A moment hierarchy for spins 1/2 on a trivalent cage of 6 quadrilaterals and 14 hexagons

All 36 sites have spin s = 1/2. H = Σ J Sᵢ·Sⱼ over 54 bonds:
J = 1 on the path 1–2–…–36, 1–6, 1–20, 2–23, 3–12, 4–11, 5–8, 7–18, 9–16, 10–15, 13–24, 14–27, 17–28, 19–30, 21–32, 22–33, 25–34, 26–35, 29–36, 31–36
It has 6.9×10¹⁰ states and 12 site symmetries. Enclose its ground-state energy E₀.

Bounds are rounded outwards (lower ones down, upper ones up). Gaps and percentages come from the printed bounds.

Luttinger–Tisza. The matrix J has det(x − J) = x²(x + 3)(x + 2)(x + 1)(x − 1)(x − 2)(x − 3)(x² + 2x − 2)(x² − 2x − 2)(x⁶ − 9x⁴ + 18x² − 7)²(x⁶ − 7x⁴ + 12x² − 3)². Its lowest eigenvalue is −3, so J + μ ⪰ 0 for μ = 3. Then H + ½Σ μSᵢ² is a sum of squares, and E₀ ≥ −½Σ μ s(s+1) = −½(36×3×0.75) ≥ −40.500. With s² instead, unentangled states have ⟨H⟩ ≥ −13.500.

Or split H into solvable pieces and their symmetry images, and add up the minima. S(A) sums the spins on the sites A:
  0.5 S₁·S(2,6,20) ≥ −0.5×(1/2)×(3/2 + 1) = −0.625 [12 images]
  0.5 S₃·S(2,4,12) ≥ −0.5×(1/2)×(3/2 + 1) = −0.625 [12 images]
  0.5 S₄·S(3,5,11) ≥ −0.5×(1/2)×(3/2 + 1) = −0.625 [12 images]
Pairs in several pieces get their full J: 2×0.5 = 1 on 1–2, 1–6, 1–20, 3–4, 3–12, 4–5, 4–11 (and pairs equivalent by symmetry). So E₀ ≥ −12×0.625 − 12×0.625 − 12×0.625 = −22.5. Luttinger–Tisza's optimum would make 0.5 S₁·S(2,6,20) ≈ −1.12, below its minimum.

Singlets on 1–20, 2–23, 3–12, 4–11, 5–8, 6–7, 9–16, 10–15, 13–24, 14–27, 17–28, 18–19, 21–32, 22–33, 25–34, 26–35, 29–36, 30–31 give E₀ ≤ −18×0.75 = −13.5.

Matrix-product states of spin 0 keeping 10, 30, 100 and 300 multiplets (27 s) certify E₀ ≤ −19.578, −19.985, −20.058 and −20.060. From below, minimize ⟨H⟩ over moments that obey ⟨O†O⟩ ≥ 0 for O in a growing span of operators, and two commutator conditions that any ground state meets. Quadratics are Sᵢ·Sⱼ, Sᵢ×Sⱼ and the symmetric traceless tensors SᵢᵃSⱼᵇ. Gaps are relative to the best trial energy, −20.060:
  the identity and the 36 spins, which is Luttinger–Tisza with the best μ (63 moments, <0.1 s): E₀ ≥ −40.500, gap 102%
  + quadratics on the 54 bonds (456 moments, 0.4 s): E₀ ≥ −21.244, gap 5.9%
  + ⟨[H, Sᵢ·Sⱼ×Sₖ]⟩ = 0 on connected sites, where it needs no new moments (456 moments, 0.3 s): no equation qualifies yet, so no gain
  + ⟨[O†, [H, O]]⟩ ≥ 0 on bonds (465 moments, 0.6 s): E₀ ≥ −20.949, gap 4.4%
So −0.5820 ≤ E₀/36 ≤ −0.5572. Entanglement gains at least −13.5 + 20.06 = 6.56, and the enclosure's width, 0.889, is 14% of that.

The quadratics gain 19.256 in reaching −21.244. That bound barely changes without Sᵢ·Sⱼ, falls to −23.383 (11% of the gain lost) without Sᵢ×Sⱼ and barely changes without the tensors.

Uncertified mean ⟨Sᵢ·Sⱼ⟩ in the last relaxation (trial state in brackets), for 90 of the 630 pairs:
  distance 1: −0.384 (−0.376) on 6 pairs like 1–2, −0.376 (−0.342) on 12 pairs like 1–6, −0.385 (−0.372) on 6 pairs like 1–20, −0.400 (−0.395) on 12 pairs like 3–4, −0.403 (−0.393) on 6 pairs like 3–12, −0.367 (−0.328) on 6 pairs like 4–5, −0.401 (−0.401) on 6 pairs like 4–11
  distance 2: 0.205 (0.171) on 12 pairs like 1–3
  distance 3: −0.216 (−0.163) on 12 pairs like 1–4
  distance 4: 0.203 (0.126) on 12 pairs like 1–9
The pieces' gap of 12% arises as the trial state's unrounded correlations give 0.5 S₁·S(2,6,20) ≈ −0.55 against −0.625, 0.5 S₃·S(2,4,12) ≈ −0.56 against −0.625 and 0.5 S₄·S(3,5,11) ≈ −0.56 against −0.625.

With ⟨H⟩ at most the trial energy, quadratics and commutators certify that in any ground state ⟨Sᵢ·Sⱼ⟩, averaged over the 6 pairs like 4–5, is in [−0.588, −0.073], out of [−0.75, 0.25]. Likewise S(S+1) ≤ 38.8, so the total spin is at most 5. As no loop is frustrated, Lieb–Mattis does better, and gives exactly 0.